Relaxation rate of a facilitated spin chain with additive rates

In equilibrium the sites of an infinite chain independently hold 0 or 1, with probabilities 1/4 and 3/4. Site i is redrawn at a rate equal to the number of the sets {i − 1, i + 2, i + 3} and {i + 1, i + 2, i + 3} that hold only 1's. Bound the generator's gap Δ.

All bounds are rounded outwards (lower ones down, upper ones up). The percentage after “at least” comes from the printed bounds, and is rounded down.

Minus the generator is H = Σhᵢ, where hᵢ = g(1 − average over site i), and the rate g depends on the context, which is written with a dot for that site. A site with 111 on its right is always mobile, so that string can spread to free any site, and only constants are invariant.

On 2 free sites (in parentheses) between fixed ones, the nonzero blocks of H are
0(00,01,10,11)111: [[3,−3,0,0], [−1,4,0,−3], [0,0,6,−6], [0,−1,−2,3]]/4, characteristic polynomial x(16x³ − 64x² + 75x − 24), eigenvalues 0, 0.523, 1.35, 2.13
0(01,11)110 (and 3 more with this spectrum): [[3,−3], [−1,1]]/4, eigenvalues 0, 1
1(00,01,10,11)111: [[6,−3,−3,0], [−1,7,0,−6], [−1,0,7,−6], [0,−2,−2,4]]/4, characteristic polynomial x(4x − 7)(4x² − 17x + 16), eigenvalues 0, (17 − √33)/8, 7/4, (17 + √33)/8
1(01,11)110: [[3,−3], [−1,1]]/2, eigenvalues 0, 2

On 3 free sites, the slowest blocks of H are
0(000,001,010,011,100,101,110,111)111: [[3,−3,0,0,0,0,0,0], [−1,4,0,−3,0,0,0,0], [0,0,6,−6,0,0,0,0], [0,−1,−2,6,0,0,0,−3], [0,0,0,0,6,−3,−3,0], [0,0,0,0,−1,7,0,−6], [0,0,0,0,−1,0,7,−6], [0,0,0,−1,0,−2,−2,5]]/4, characteristic polynomial x(4x − 7)(512x⁶ − 4736x⁵ + 16960x⁴ − 29776x³ + 26676x² − 11319x + 1728), eigenvalues 0, 0.339, 0.702, 1.35, 1.45, …
0(001,011,101,111)110: [[3,−3,0,0], [−1,4,0,−3], [0,0,6,−6], [0,−1,−2,3]]/4, characteristic polynomial x(16x³ − 64x² + 75x − 24), eigenvalues 0, 0.523, 1.35, 2.13
1(000,001,010,011,100,101,110,111)111: [[3,−3,0,0,0,0,0,0], [−1,7,0,−3,0,−3,0,0], [0,0,6,−6,0,0,0,0], [0,−1,−2,9,0,0,0,−6], [0,0,0,0,6,−3,−3,0], [0,−1,0,0,−1,8,0,−6], [0,0,0,0,−1,0,7,−6], [0,0,0,−2,0,−2,−2,6]]/4, characteristic polynomial x(2x − 3)(512x⁶ − 5888x⁵ + 26656x⁴ − 60448x³ + 71832x² − 41997x + 9360), eigenvalues 0, 0.591, 0.956, 3/2, 1.61, …

Upper bounds. A test function Σₓe^(ikx)uₓ gives Δ ≤ f/S, its Dirichlet form over its variance, per site. Below, [w] is 1 where the string w occurs and 0 elsewhere. For u = [000000] at k = 0, f sums probability × rate × |change|² over one direction of each move that contributes: 00000(1→0)111 81/262144 × 1/4 × 1. S is the Fourier sum of the covariances at all distances, and both come from unrounded values. The best few distinct bounds from each length of string, with k the best multiple of π/2 or π/3 for each u:
u | mean | covariance at distance 0, 1, … | k | S | f | Δ ≤
[0] | 1/4 | 3/16 | 0 | 3/16 | 81/512 | 27/32
[00] | 1/16 | 15/256, 3/256 | 0 | 21/256 | 81/2048 | 27/56
[01] | 3/16 | 39/256, −9/256 | π | 57/256 | 405/2048 | 135/152
[000] | 1/64 | 63/4096, 15/4096, 3/4096 | 0 | 99/4096 | 81/16384 | 9/44
[010] | 3/64 | 183/4096, −9/4096, 27/4096 | π | 255/4096 | 567/16384 | 189/340
[0000] | 1/256 | 255/65536, 63/65536, 15/65536, 3/65536 | 0 | 417/65536 | 81/65536 | 27/139
[00000] | 1/1024 | 0.000976, 0.000243, 0.0000601, 0.0000143, … | 0 | 1695/1048576 | 81/262144 | 108/565
[000000] | 1/4096 | 0.000244, 0.0000610, 0.0000152, 3.76×10⁻⁶, … | 0 | 6813/16777216 | 81/1048576 | 144/757
Optimizing u on 2, 3, 7, 9 sites (2, 4, 64, 256 parameters, 0.3 s) gives Δ ≤ 0.478, 0.198, 0.118, 0.104 at k = 0.

Lower bounds. Let εₘ be the least nonzero level of m consecutive terms with the worst fixed boundary. Terms more than 3 apart commute, so their products are ≥ 0, and ‖h‖ ≤ 2. Squaring the block and adding its translates, as Knabe did, then gives Δ ≥ (mεₘ − 3² × 2)/(m − 3), which no length below makes positive. More flexibly, a semidefinite program makes Σᵢⱼhᵢhⱼ/(m − |i − j|) − γΣhᵢ/m + Y⊗1 − 1⊗Y ≥ 0 on the block, where Y acts on the excited states of m − 1 terms, within each class of strings that they connect. Over all translates Y cancels and only distant products are missing, so H² ≥ γH and Δ ≥ γ.
m | largest matrix | εₘ ≥ | that boundary | unknowns in Y | γ | seconds
4 | 16 | 0.2369 | 0…111 | 80 | fails (≈ −0.58) | 0.07
5 | 32 | 0.1819 | 0…111 | 357 | fails (≈ −0.38) | 0.2
6 | 64 | 0.1525 | 0…111 | 1501 | fails (≈ −0.12) | 2
7 | 128 | 0.1345 | 0…111 | 6168 | fails (≈ −0.0070) | 46
8 | 256 | 0.1222 | 0…111 | – | not run | 0.2
9 | 512 | 0.1132 | 0…111 | – | not run | 0.9

So Δ ≤ 0.104, and none of these lower bounds is positive. The level ε₉ exceeds Δ by at least 8.8%.